Weighted clusters for the spin-1/2 Heisenberg model on a partly diamond-decorated trellis lattice, J = (1, 1, 1, 1)

Spins 1/2 sit on the infinite trellis lattice with each bond of one kind replaced by a bonded pair of sites, each joined to both its ends. Its 2D cell has six sites (A1, A2, B1 to B4), and A1(1,0) is A1 shifted by (1,0) cells. Each cell's 13 bonds form four symmetry classes:
class 1, J₁ = 1: A1–A1(1,0), A2–A2(1,0) (original bonds, making chains)
class 2, J₂ = 1: A1–B1, A1–B2, A1–B3, A1–B4, A2–B1(−1,0), A2–B2, A2–B3(−1,0), A2–B4 (making one-dimensional strands)
class 3, J₃ = 1: B1–B3, B2–B4 (making dimers)
class 4, J₄ = 1: A1–A2(0,1) (original bonds, making dimers)
H = Σ J Sᵢ·Sⱼ counts each bond once, with ħ = 1. Bound the ground-state energy per site, e.

Bounds are rounded outwards (lower ones down, upper ones up). Unless stated otherwise, gaps and percentages come from the printed numbers.

Let c₁, c₂, c₃, c₄ be the means of ⟨S·S⟩ over each class. Then e = (1/3)c₁ + (4/3)c₂ + (1/3)c₃ + (1/6)c₄. Adding angular momenta shows 2c₁ + 4c₂ + c₄ ≥ −9/4 on a seven-arm star (A1, B1, B2, B3, B4, A1(1,0), A1(−1,0), A2(0,1)) and 2c₂ + c₃ ≥ −3/4 on a triangle (A1, B1, B3). Multiplying by 1/6 and 1/3 and summing gives e ≥ −0.6250.

Any state bounds e from above. These repeat a unit along the given cell vectors, perhaps with commuting or disjoint gates on top, so that interval arithmetic can evaluate them on the infinite lattice.
optimized unit | repeated by | e ≤
twelve unentangled spins | (2,0) (1,−1) | −0.2916
twelve spins with 26 commuting gates exp(−iθSᶻSᶻ), one a bond, in local axes | (2,0) (1,−1) | −0.4580
one 12-site cluster | (2,0) (1,−1) | −0.4529
two 12-site clusters joined by three 4-site gates | (2,0) (0,2) | −0.4628

For Anderson's cluster bound, spread one cell's total couplings, 2 for c₁, 8 for c₂, 2 for c₃ and 1 for c₄, over the matching terms in a cluster, to make an operator W. Averaged over its symmetry copies, ⟨W⟩ = 6e in the ground state, so e ≥ λ/6 for its lowest eigenvalue λ. The weights can be tuned, and other terms added with weights that cancel over equivalent places, since neither changes that average. These are six of 50 clusters tried with tuned weights, each the best trade-off of bound and simplicity in its size range, except V, picked as a weaker contrast:
I, A1 with six of its seven neighbours: A1, B1, B3, A2(0,1), A1(−1,0), B2, B4
II, A1 with its seven neighbours: A1, A2(0,1), A1(1,0), A1(−1,0), B1, B2, B3, B4
III, A1 with its seven neighbours and two further sites: A1, A2(0,1), A1(1,0), A1(−1,0), B1, B2, B3, B4, A2, A2(1,0)
IV, a triangle with its six neighbours and four further sites: A1, B1, B3, A2(1,0), A1(1,0), A2, B2, B4, A1(−1,0), A2(0,1), A1(1,−1), B2(1,0), B4(1,0)
V, A1 with six of its seven neighbours and six further sites: A1, A1(1,0), A1(−1,0), B1, B2, B3, B4, A2, A2(1,0), A2(1,1), A2(−1,1), A1(0,−1), A1(1,−1)
VI, a class-3 bond with its two neighbours and twelve further sites: B1, B3, A1, A2(1,0), A2, A1(1,0), A1(−1,0), A2(2,0), A2(0,1), A1(1,−1), B2, B4, B2(1,0), B4(1,0), A1(0,−1), A2(1,1)

The table has certified lower bounds on e, with the number of free weights in brackets. The gap is from a row's best bound to the best trial state's energy, relative to that energy's magnitude, 0.4628.
cluster | sites | bonds by class | equal weights | tuned weights | added pair terms | added four-site terms | gap | seconds
I | 7 | 1+4+2+1 | −0.5347 | −0.5347 (2) | −0.5347 (3) | −0.5347 (13) | 16% | <0.1
II | 8 | 2+4+2+1 | −0.5204 | none free | none free | none free | 12% | <0.1
III | 10 | 3+8+2+1 | −0.5546 | −0.5055 (2) | −0.5020 (4) | −0.5016 (14) | 8.4% | 0.3
IV | 13 | 3+12+3+2 | −0.5544 | −0.5018 (10) | −0.4973 (31) | not run | 7.5% | 2
V | 13 | 4+8+2+4 | −0.6151 | −0.5341 (4) | −0.5303 (12) | not run | 15% | 0.9
VI | 16 | 6+12+3+4 | −0.5844 | −0.4990 (6) | −0.4935 (22) | not run | 6.6% | 17
On VI, tuned weights close 70% of the gap from −0.5844 and added pair terms 4.5%. The 10 sites of III beat the 13 of V by 0.0287.

Number the sites of IV from 1 to 13. Each row's terms share its weight evenly.
for | terms | equal weight | mean in a ground state of that W | tuned weight
c₁ | 1–5 | 2/3 | −0.231 | 0.959
c₁ | 1–9 | 2/3 | −0.391 | 0.884
c₁ | 4–6 | 2/3 | −0.247 | 0.157
c₂ | 1–2, 1–3 | 4/3 | 0.000 | 3.125
c₂ | 1–7, 1–8 | 4/3 | −0.353 | 2.975
c₂ | 2–4, 3–4 | 4/3 | 0.000 | 0.725
c₂ | 4–12, 4–13 | 4/3 | −0.404 | 0.307
c₂ | 5–12, 5–13 | 4/3 | −0.466 | 0.361
c₂ | 6–7, 6–8 | 4/3 | −0.462 | 0.507
c₃ | 2–3 | 2/3 | −0.750 | 0.939
c₃ | 7–8 | 2/3 | 0.250 | 0.962
c₃ | 12–13 | 2/3 | 0.250 | 0.099
c₄ | 1–10 | 0.5 | −0.309 | 0.913
c₄ | 4–11 | 0.5 | −0.359 | 0.087
Equal weights let c₂ be −0.466 on 5–12 but 0.000 on the equivalent 2–4. Tuning gives these two terms the weights 0.18 and 0.36, and both means become −0.205 in a mixture of the tuned W's lowest states. For total Sᶻ = 1/2, 3/2, 5/2, 7/2, 9/2, W's lowest levels are −3.0107, −3.0101, −3.0101, −2.8952, −2.5920, and no other sector goes below the least of them. With these rounded weights, interval Cholesky factorization proves W ≥ −3.0108, so e ≥ −0.5018.

That optimum still tells apart operators that the lattice makes equivalent. Added terms equalize the sets (a), (b) and (c) in turn, each the best of up to four tried, using nine of the 21 further free weights.
set | added terms | mean just before its turn | weight
(a) | S·S on 1–12, 1–13 | 0.100 | −0.312
(a) | S·S on 2–5, 3–5 | 0.114 | 0.595
(a) | S·S on 2–6, 3–6 | 0.106 | −0.54
(a) | S·S on 4–7, 4–8 | 0.097 | −0.251
(a) | S·S on 7–9, 8–9 | 0.116 | 0.508
(b) | S·S on 2–10, 3–10 | 0.115 | 0.39
(b) | S·S on 2–11, 3–11 | 0.103 | −0.977
(b) | S·S on 7–10, 8–10 | 0.117 | 0.579
(b) | S·S on 11–12, 11–13 | 0.116 | 0.008
(c) | S·S on 5–10 | 0.233 | −0.09
(c) | S·S on 6–11 | 0.232 | −0.093
(c) | S·S on 9–10 | 0.248 | 0.183
The 14 earlier weights are now 1.021, 0.984, −0.005, 3.547, 3.028, 0.581, 0.209, 0.464, 0.171, 1.175, 0.583, 0.242, 1.022, −0.022. With this rounding, W ≥ −2.9917, so e ≥ −0.4987, a gain of 0.0031. With unrounded weights, the three steps bring 49%, 38% and 13% of the gain. The table's −0.4973 comes from a separate certificate, with all 31 free weights tuned to seven decimals.

The best lower bound is the table's entry for VI with added pair terms, whose certificate isn't printed. So −0.4935 ≤ e ≤ −0.4628, which is 0.1712 to 0.2019 below the unentangled state's −0.2916. Diagonalizing 18 sites with periods (2,−1) (1,1) gives an uncertified −0.4667.
uncertified mean | optimum of cluster VI | best trial state | difference × coefficient in e
c₁ | −0.2815 | −0.2440 | 0.0125
c₂ | −0.2016 | −0.1991 | 0.0033
c₃ | −0.2499 | −0.2500 | −0.00003
c₄ | −0.2851 | −0.1962 | 0.0148
The last column adds up to 0.0306, which differs from cluster VI's gap of 0.0307 owing to rounding.

Retuning cluster IV, without added terms, at other values of J₃ gives these bounds, beside its uncertified means:
J₃ | e ≥ | c₁ | c₂ | c₃ | c₄
0.25 | −0.5203 | −0.23 | −0.31 | 0.25 | −0.27
0.5 | −0.4995 | −0.23 | −0.31 | 0.25 | −0.27
0.75 | −0.4837 | −0.28 | −0.23 | −0.13 | −0.28
1.25 | −0.5229 | −0.32 | −0.16 | −0.36 | −0.32
1.5 | −0.5834 | −0.42 | 0.00 | −0.75 | −0.42
2 | −0.7084 | −0.42 | 0.00 | −0.75 | −0.42
Used as a trial state at another J₃, the original ground state has energy e + ((1/3)c₃)(J₃ − 1), which can't be below that row's bound. Since e ≤ −0.4628, J₃ = 1.25 gives c₃ ≥ (−0.5229 + 0.4628)/(1/12) ≥ −0.722 and J₃ = 0.5 gives c₃ ≤ (−0.4995 + 0.4628)/(−1/6) ≤ 0.221.